N-representability conditions along a potential curve: starting from one C–H σ bond and one C–N π bond of protonated hydrogen cyanide with its C–H3 bond stretched to 1.20 Å

We compare three geometries.
A. Protonated hydrogen cyanide (CH₂N⁺, SMILES C#[NH+]), with its C–H3 bond stretched from 1.07 to 1.20 Å. Bond lengths in Å: C–N 1.13.
B. Protonated hydrogen cyanide, with its C–H3 bond stretched from 1.07 to 1.65 Å. Bond lengths in Å: C–N 1.13.
C. Protonated hydrogen cyanide, with its C–H3 bond stretched from 1.07 to 2.30 Å. Bond lengths in Å: C–N 1.13.

We keep 4 electrons in 4 localized RHF/cc-pVDZ orbitals, and freeze the other 10. Filled in the mean field: 1 = σ(C–H3), 2 = π(C–N). Empty: 3 = π*(C–N), 4 = σ*(C–H3).

H = Σ h_pq E_pq + ½ Σ (pq|rs)(E_pq E_rs − δ_qr E_ps), where E_pq = a_p†a_q + b_p†b_q, and a and b annihilate up and down electrons. Our bounds are for this finite model, defined by these rounded integrals, with h_pq = h_qp, (pq|rs) = (qp|rs) = (rs|pq) and all others zero. All energies are in millihartree. H leaves out the nuclear repulsion and the frozen electrons' energy, which change with the geometry, so only the gaps can be compared between geometries. Each integral is given at A/B/C.
h11 = −2437/−2170/−2003, h22 = −2114/−2059/−2007, h33 = −1814/−1744/−1687, h44 = −1566/−1575/−1416, h14 = −192/−231/−259, h23 = −136/−116/−106
(11|11) = 686/592/547, (11|22) = 362/346/345, (11|33) = 453/434/437, (11|44) = 626/517/389, (22|22) = 566/566/566, (22|33) = 528/526/522, (22|44) = 321/274/215, (33|33) = 554/554/555, (33|44) = 398/337/260, (44|44) = 662/608/586
(12|12) = 14/15/17, (13|13) = 45/47/53, (14|14) = 151/142/112, (23|23) = 148/146/143, (24|24) = 8/6/4, (34|34) = 23/19/12
(11|14) = 43/69/100, (11|23) = 111/103/101, (22|14) = 80/85/83, (22|23) = −63/−64/−67, (33|14) = 105/114/114, (33|23) = 8/10/13, (44|14) = −38/−63/−91, (44|23) = 97/74/49
(12|13) = 23/25/28, (12|24) = 9/9/7, (12|34) = 16/15/13, (13|24) = 16/15/12, (13|34) = 29/28/25, (14|23) = 35/36/34, (24|34) = 13/10/6

We want one set of conditions that bounds the energy E of the lowest singlet well at all three geometries. Which are needed where? The variational 2-RDM (two-electron reduced density matrix) lower bound, or bootstrap, is a semidefinite program. Its unknowns are the one- and two-body moments (expectation values), and it minimizes ⟨H⟩ under conditions that the true state meets. The moments that it finds, the minimizer, need not be those of any state. They can be taken real, and averaged over spin rotations and the changes of orbitals' signs that leave H unchanged. We start with the sum rules ⟨N⟩ = 4, ⟨E_pq N⟩ = 4⟨E_pq⟩ and ⟨S²⟩ = 0, and with ⟨O†O⟩ ≥ 0 for every O that removes two electrons (the P condition), adds two (Q) or moves one (G). At each step we try further conditions, going on to larger ones, up to a limit, if none gains much. We shortlist them by their results, and from that list keep the cheapest that lowers the largest gap at least half as much as the best.

For orbital 1, say, α1 = a1†a1, β1 = b1†b1, α1′ = 1 − α1, n1 = E11, m1 = 2 − n1, S1 is its spin, and z1, s1 and d1 project on zero, single and double occupation. Numbers are computed in floating point unless they are called proved. Proved bounds are rounded outwards. Unproved energies and gains can be off by 1 in their last digit, as we round them so that they add up. Working uses the printed numbers, an expectation value given without working uses the unrounded moments, and a 0 may be a small number rounded.

The upper bounds come from trial states. Their main configurations are given as the number of electrons in each orbital, with their weights rounded down.
At A, the lowest singlet eigenvector is at −6472.681, with 2200 96.0%, 2020 2.5%, 0202 0.88%, 1111 0.22%, 2110 0.09%, 0220 0.06%.
At B, the lowest singlet eigenvector is at −5997.191, with 2200 94.0%, 2020 2.4%, 0202 2.3%, 1111 0.51%, 1201 0.30%, 2110 0.11%.
At C, the lowest singlet eigenvector is at −5616.726, with 2200 87.4%, 0202 4.5%, 1201 3.9%, 2020 2.1%, 1111 1.1%, 2110 0.23%.

Step 1. P, Q and G leave gaps of 2.183, 3.139 and 4.355.

We look at A. We show a few of the moments, rounded, in units of 10⁻⁴. We mostly pick ones that differ a lot from the trial state's, or that a test below depends on.
moment | meaning | trial state | minimizer
z1 | σ(C–H3) empty | 98 | 115
m1m2 | holes in σ(C–H3) times holes in π(C–N) | 36 | 116
m2n4 | holes in π(C–N) times electrons in σ*(C–H3) | 36 | 113
n3n4 | electrons in π*(C–N) times electrons in σ*(C–H3) | 36 | 116
E32² | a pair from π(C–N) to π*(C–N) | −3188 | −3287
E41² | a pair from σ(C–H3) to σ*(C–H3) | −1902 | −2055
E21E43 | electrons from σ(C–H3) to π(C–N) and from π*(C–N) to σ*(C–H3) | −234 | −290
Against the trial state, the minimizer changes the terms of H that move no electrons by +2.69. Among the others, it saves most on moving a pair from σ(C–H3) to σ*(C–H3) (−2.30), then a pair from π(C–N) to π*(C–N) (−1.46), then two electrons from σ(C–H3) and π(C–N) to π*(C–N) and σ*(C–H3) (−0.72).
With K = n3 + n4 electrons excited, ⟨K(K − 1)⟩/⟨K⟩ would be 1 for double excitations alone. It is 1.02 in the trial state and 1.25 in the minimizer, whose excitations come in larger bunches.

To find the numbered tests, we scan thousands of simple inequalities at the minimizer, and pick a few that it breaks, favouring short ones with a large estimated gain.

Erdahl's T2 condition is ⟨O†O + OO†⟩ ≥ 0 for any sum O of products of a creator followed by two annihilators. The three-body terms cancel.
(1) This tests the amplitude for moving two electrons from σ(C–H3) and π*(C–N) to π(C–N) and σ*(C–H3) with the T2 operators u = b1†a1a4, v = b1†a2a3 and w = b2†a1a3, writing (u,v) for ⟨u†v + vu†⟩.
(u,u) = ⟨α1β1′α4 + α1′β1α4′⟩ = ⟨α1′ − α1′β1′ − α1′α4 + β1′α4⟩ = 119 − 115 − 117 + 114 = 1
(v,v) = ⟨β1′α2α3 + β1α2′α3′⟩ = ⟨α2′ − β1′α2′ + β1′α3 − α2′α3⟩ = 292 − 30 + 31 − 292 = 1
(w,w) = ⟨α1β2′α3 + α1′β2α3′⟩ = ⟨α1′ − α1′β2′ − α1′α3 + β2′α3⟩ = 119 − 30 − 30 + 285 = 344
(u,v) = ⟨a1†a4†a3a2⟩ = 0
(u,w) = ⟨−a4†b2†b1a3⟩ = 71
(v,w) = ⟨−a2†b2†b1a1⟩ = −26
For O = 7u − 2v − w, (O,O) = 49(1) + 4(1) + 344 − 28(0) − 14(71) + 4(−26) = −701, which is impossible. The trial state gives 55.

We look at B.
moment | meaning | trial state | minimizer
m1m2 | holes in σ(C–H3) times holes in π(C–N) | 92 | 219
m1n4 | holes in σ(C–H3) times electrons in σ*(C–H3) | 1068 | 1190
n3n4 | electrons in π*(C–N) times electrons in σ*(C–H3) | 92 | 219
E32² | a pair from π(C–N) to π*(C–N) | −3118 | −3277
E41² | a pair from σ(C–H3) to σ*(C–H3) | −3077 | −3229
Against the trial state, the minimizer changes the terms of H that move no electrons by +4.15. Among the others, it saves most on moving a pair from π(C–N) to π*(C–N) (−2.32), then a pair from σ(C–H3) to σ*(C–H3) (−2.16), then a pair from σ(C–H3) to π*(C–N) (−1.26).
⟨K(K − 1)⟩/⟨K⟩ is 1.29, against 1.03 in the trial state.

(2) This tests the amplitude for moving two electrons from σ(C–H3) and π*(C–N) to π(C–N) and σ*(C–H3) with the T2 operators u = a3†a1a4, v = b2†a1b1 and w = b1†b3a4.
(u,u) = ⟨α1α3′α4 + α1′α3α4′⟩ = ⟨α4 + α1′α3 − α1′α4 − α3α4⟩ = 311 + 54 − 310 − 51 = 4
(v,v) = ⟨α1β1β2′ + α1′β1′β2⟩ = ⟨β2′ + α1′β1′ − α1′β2′ − β1′β2′⟩ = 307 + 288 − 59 − 51 = 485
(w,w) = ⟨β1′β3α4 + β1β3′α4′⟩ = ⟨1 − β1′ − β3 − α4 + β1′β3 + β1′α4 + β3α4⟩ = 10000 − 314 − 310 − 311 + 54 + 285 + 59 = 9463
(u,v) = ⟨a4†b2†b1a3⟩ = −112
(u,w) = ⟨a3†b3†b1a1⟩ = −419
(v,w) = 0
For O = 20u + 4v + w, (O,O) = 400(4) + 16(485) + 9463 + 160(−112) + 40(−419) + 8(0) = −15857, which is impossible. The trial state gives 1805.

We look at C.
moment | meaning | trial state | minimizer
d3 | π*(C–N) doubly occupied | 259 | 322
m1m2 | holes in σ(C–H3) times holes in π(C–N) | 232 | 498
m2n4 | holes in π(C–N) times electrons in σ*(C–H3) | 232 | 515
S1·S3 | spin correlation of σ(C–H3) and π*(C–N) | 14 | 56
E31² | a pair from σ(C–H3) to π*(C–N) | −622 | −1206
Against the trial state, the minimizer changes the terms of H that move no electrons by +6.83. Among the others, it saves most on moving a pair from σ(C–H3) to π*(C–N) (−3.09), then a pair from π(C–N) to π*(C–N) (−2.91), then an electron from σ(C–H3) to σ*(C–H3) (−2.35).
⟨K(K − 1)⟩/⟨K⟩ is 1.14, against 0.90 in the trial state.

(3) This tests the amplitude for moving an electron from σ(C–H3) to σ*(C–H3) with the T2 operators u = b1†a1a4, v = b3†a3a4 and w = b3†a1a3.
(u,u) = ⟨α1β1′α4 + α1′β1α4′⟩ = ⟨α1′ − α1′β1′ − α1′α4 + β1′α4⟩ = 783 − 530 − 770 + 530 = 13
(v,v) = ⟨α3β3′α4 + α3′β3α4′⟩ = ⟨β3 − α3β3 + α3α4 − β3α4⟩ = 369 − 322 + 100 − 144 = 3
(w,w) = ⟨α1α3β3′ + α1′α3′β3⟩ = ⟨α3 − α1′α3 + α1′β3 − α3β3⟩ = 369 − 112 + 149 − 322 = 84
(u,v) = ⟨−a1†b3†b1a3⟩ = 37
(u,w) = ⟨−a4†b3†b1a3⟩ = 44
(v,w) = ⟨−a4†a1α3 + a4†a1β3⟩ = −(−32) + (−75) = −43
For O = 3u − 3v − 2w, (O,O) = 9(13) + 9(3) + 4(84) − 18(37) − 12(44) + 12(−43) = −1230, which is impossible. The trial state gives 99.

(4) The spin of π*(C–N) can't pair fully with π(C–N) and σ*(C–H3) at once. They have spin j ≤ 1, and its product with a spin ½ is at least −(j + 1)/2. So S3·(S2 + S4) ≥ −s3.
⟨s3 + S2·S3 + S3·S4⟩ = 93 + (−59) + (−67) = −33, which is impossible. The trial state gives 22.8. Mixing in 33/55.8 ≈ 59% of the trial state would repair it, so alone it can close at most that much of the gap.

T1 is like T2, but for products of three annihilators. Braces limit O to some orbitals. Three sets in braces give the orbitals for each of O's three factors. Doublet or quartet limits O to that spin.
A condition's cost is its number of Lagrange multipliers: one for an equation or inequality, and r(r + 1)/2 for each spin block with r rows, which makes 424 for P, Q and G. Its gain is the rise in the bound when we add it and solve again.
To search for good orbitals for a type of condition, we estimate the gains of many choices at one geometry, solve with up to three of the most promising, and list the best at that geometry. Other candidates may just take the orbitals of a numbered test. In all we solve with 15 conditions, and list 12.
condition | cost | gain at A | gain at B | gain at C | largest gap
(4) alone | 1 | 0.000 | 0.018 | 0.443 | 3.912
T1 on {1,4} | 3 | 0.001 | 0.020 | 0.329 | 4.026
(1) with any coefficients | 6 | 1.280 | 0.817 | 0.520 | 3.835
(2) with any coefficients | 6 | 1.633 | 1.736 | 0.784 | 3.571
(3) with any coefficients | 6 | 0.228 | 0.374 | 1.078 | 3.277
quartet T1 | 10 | 0.000 | 0.000 | 0.000 | 4.355
(4) for every choice of orbitals | 12 | 0.005 | 0.018 | 0.443 | 3.912
T1 on {2}{3}{1,4} | 13 | 0.228 | 0.375 | 1.156 | 3.199
(1) for every choice of orbitals | 24 | 0.666 | 0.464 | 0.258 | 4.097
(2) for every choice of orbitals | 24 | 0.809 | 1.600 | 0.602 | 3.753
T1 on {3}{1,4}{2,3} | 24 | 0.867 | 1.531 | 2.151 | 2.204
(3) for every choice of orbitals | 24 | 0.219 | 0.442 | 1.074 | 3.281
We keep (3) with any coefficients, and the gaps become 1.955, 2.765 and 3.277.

Step 2. The largest gap is at C.
moment | meaning | trial state | minimizer
d3 | π*(C–N) doubly occupied | 259 | 312
m2n3 | holes in π(C–N) times electrons in π*(C–N) | 1142 | 1308
m2n4 | holes in π(C–N) times electrons in σ*(C–H3) | 232 | 405
S3·S4 | spin correlation of π*(C–N) and σ*(C–H3) | −84 | −40
E31² | a pair from σ(C–H3) to π*(C–N) | −622 | −1124
⟨K(K − 1)⟩/⟨K⟩ is 1.07, against 0.90 in the trial state.

(5) This tests the amplitude for moving two electrons from σ(C–H3) and π(C–N) to π*(C–N) and σ*(C–H3) with the T2 operators u = b4†a2a3, v = b3†a1a3 and w = b2†a3a4.
(u,u) = ⟨α2α3β4′ + α2′α3′β4⟩ = ⟨α3 − α2′α3 + α2′β4 − α3β4⟩ = 360 − 343 + 98 − 111 = 4
(v,v) = ⟨α1α3β3′ + α1′α3′β3⟩ = ⟨α3 − α1′α3 + α1′β3 − α3β3⟩ = 360 − 102 + 112 − 312 = 58
(w,w) = ⟨β2′α3α4 + β2α3′α4′⟩ = ⟨1 − β2′ − α3 − α4 + β2′α3 + β2′α4 + α3α4⟩ = 10000 − 363 − 360 − 770 + 311 + 98 + 84 = 9000
(u,v) = ⟨−a1†b4†b3a2⟩ = 37
(u,w) = ⟨a4†b4†b2a2⟩ = 211
(v,w) = ⟨a4†b3†b2a1⟩ = −560
For O = 14u − 13v − w, (O,O) = 196(4) + 169(58) + 9000 − 364(37) − 28(211) + 26(−560) = −14350, which is impossible. The trial state gives 5090.

We can ask that a few orbitals have a positive reduced density matrix, with only the electron numbers and spins that the other orbitals can complete. Its higher moments are new unknowns, shared with any other condition on those orbitals.
We solve with 8 conditions, and list 4.
condition | cost | gain at A | gain at B | gain at C | largest gap
T1 on {2,3} | 3 | 0.013 | 0.023 | 0.117 | 3.160
(5) with any coefficients | 6 | 0.196 | 0.490 | 0.744 | 2.533
quartet T1 | 10 | 0.000 | 0.000 | 0.000 | 3.277
density matrix of {1,4} | 15 | 0.043 | 0.021 | 0.106 | 3.171
We keep (5) with any coefficients, and the gaps become 1.759, 2.275 and 2.533.

Step 3. The largest gap is at C.
moment | meaning | trial state | minimizer
d3 | π*(C–N) doubly occupied | 259 | 300
z1 | σ(C–H3) empty | 491 | 520
S1·S2 | spin correlation of σ(C–H3) and π(C–N) | −84 | −50
S3·S4 | spin correlation of π*(C–N) and σ*(C–H3) | −84 | −44
E32² | a pair from π(C–N) to π*(C–N) | −3077 | −3252

(6) This tests the amplitude for moving two electrons from σ(C–H3) and π*(C–N) to π(C–N) and σ*(C–H3) with the T2 operators u = b1†a1a4, v = b3†a1a3 and w = b3†a2a4.
(u,u) = ⟨α1β1′α4 + α1′β1α4′⟩ = ⟨α1′ − α1′β1′ − α1′α4 + β1′α4⟩ = 773 − 520 − 754 + 526 = 25
(v,v) = ⟨α1α3β3′ + α1′α3′β3⟩ = ⟨α3 − α1′α3 + α1′β3 − α3β3⟩ = 354 − 83 + 92 − 300 = 63
(w,w) = ⟨α2β3′α4 + α2′β3α4′⟩ = ⟨α4 + α2′β3 − α2′α4 − β3α4⟩ = 771 + 302 − 82 − 95 = 896
(u,v) = ⟨−a4†b3†b1a3⟩ = 23
(u,w) = ⟨−a1†b3†b1a2⟩ = 94
(v,w) = ⟨a2†a4†a3a1⟩ = −167
For O = 4u − 3v − w, (O,O) = 16(25) + 9(63) + 896 − 24(23) − 8(94) + 6(−167) = −443, which is impossible. The trial state gives 143.

We solve with 15 conditions, and list 7.
condition | cost | gain at A | gain at B | gain at C | largest gap
quartet T1 | 10 | 0.000 | 0.000 | 0.000 | 2.533
density matrix of {1,4} | 15 | 0.033 | 0.037 | 0.011 | 2.522
(6) for every choice of orbitals | 24 | 0.032 | 0.335 | 0.403 | 2.130
T1 on {4}{1,4}{2,3} | 24 | 0.636 | 0.827 | 0.651 | 1.882
T1 on {1,3,4} | 37 | 0.561 | 0.600 | 0.397 | 2.136
density matrix of {1,2,3} | 78 | 1.195 | 1.316 | 1.374 | 1.159
quartet T2 on {1,2,3,4}†{1,4}{2,4} | 78 | 1.184 | 1.729 | 1.651 | 0.882
We keep quartet T2 on {1,2,3,4}†{1,4}{2,4}, and the gaps become 0.575, 0.546 and 0.882.

Step 4. The largest gap is at C.
moment | meaning | trial state | minimizer
m1 | holes in σ(C–H3) | 1511 | 1569
n4 | electrons in σ*(C–H3) | 1489 | 1534
m1n4 | holes in σ(C–H3) times electrons in σ*(C–H3) | 2449 | 2547
n3n4 | electrons in π*(C–N) times electrons in σ*(C–H3) | 232 | 268
E31² | a pair from σ(C–H3) to π*(C–N) | −622 | −805

(7) This tests the amplitude for moving two electrons from σ(C–H3) and σ*(C–H3) to π*(C–N) with the T2 operators u = b3†a1a4 and v = b4†a3a4.
(u,u) = ⟨α1β3′α4 + α1′β3α4′⟩ = ⟨α4 + α1′β3 − α1′α4 − β3α4⟩ = 767 + 83 − 749 − 95 = 6
(v,v) = ⟨α3α4β4′ + α3′α4′β4⟩ = ⟨β4 + α3α4 − α3β4 − α4β4⟩ = 767 + 39 − 95 − 496 = 215
(u,v) = ⟨−a3†b3†b4a1⟩ = −63
For O = 4u + v, (O,O) = 16(6) + 215 + 8(−63) = −193, which is impossible. The trial state gives 8.2.

T2′ extends T2 by letting each of its two squares add its own single annihilators, on any of the same orbitals, to O.
We solve with 14 conditions, and list 7.
condition | cost | gain at A | gain at B | gain at C | largest gap
(7) alone | 1 | 0.027 | 0.062 | 0.137 | 0.745
T1 on {1,2} | 3 | 0.000 | 0.000 | 0.000 | 0.882
T1 on {1,2,3} | 37 | 0.379 | 0.278 | 0.280 | 0.602
T2 on {3,4}†{4}{1,3} | 46 | 0.156 | 0.141 | 0.137 | 0.745
T2′ on {1,4}†{3}{4} | 58 | 0.097 | 0.004 | 0.000 | 0.882
T1 on {2}{1,3,4}{2,3,4} | 72 | 0.350 | 0.279 | 0.293 | 0.589
density matrix of {1,2,3} | 78 | 0.404 | 0.396 | 0.419 | 0.463
We keep T1 on {1,2,3}, and the gaps become 0.196, 0.268 and 0.602.

Step 5. The largest gap is at C.
moment | meaning | trial state | minimizer
m1 | holes in σ(C–H3) | 1511 | 1556
n4 | electrons in σ*(C–H3) | 1489 | 1544
S2·S4 | spin correlation of π(C–N) and σ*(C–H3) | 14 | 7
E41 | an electron from σ(C–H3) to σ*(C–H3) | −2110 | −2134
E41E32 | electrons from σ(C–H3) to σ*(C–H3) and from π(C–N) to π*(C–N) | −1163 | −1222

We solve with 12 conditions, and list 5.
condition | cost | gain at A | gain at B | gain at C | largest gap
quartet T1 | 10 | 0.000 | 0.000 | 0.000 | 0.602
T1 on {1,3,4} | 37 | 0.000 | 0.009 | 0.019 | 0.583
T2 on {1,2} | 39 | 0.000 | 0.000 | 0.000 | 0.602
T2′ on {1,2} | 81 | 0.000 | 0.000 | 0.000 | 0.602
T2 on {2,3}†{1,4}{2,3} | 172 | 0.098 | 0.071 | 0.306 | 0.296
We keep T2 on {2,3}†{1,4}{2,3}, and the gaps become 0.098, 0.197 and 0.296.

The non-parallelity error, the largest gap less the smallest, has gone from 2.172 to 0.198. For comparison, P, Q and G would leave 0.041, 0.111 and 0.149 with all of T1 at a cost of 220, or 0.000, 0.002 and 0.012 with all of T2′ at a cost of 2928.

For the conditions that we kept, the Lagrange multipliers write H as a constant plus terms with nonnegative expectation values (a sum-of-squares certificate, too long to print). Rounding them and the trial states, checking in exact arithmetic and rounding the result outwards proves −6472.780 ≤ E(A) ≤ −6472.681, −5997.388 ≤ E(B) ≤ −5997.190 and −5617.022 ≤ E(C) ≤ −5616.725.
Evaluating the certificate in the trial state shows where the remaining gap at C is, rounded so as to add up: 0.067 in P, 0.090 in Q, 0.089 in G, 0.038 in quartet T2 on {1,2,3,4}†{1,4}{2,4}, 0.011 in T1 on {1,2,3} and 0.001 in T2 on {2,3}†{1,4}{2,3}. The other conditions have under 0.001 each.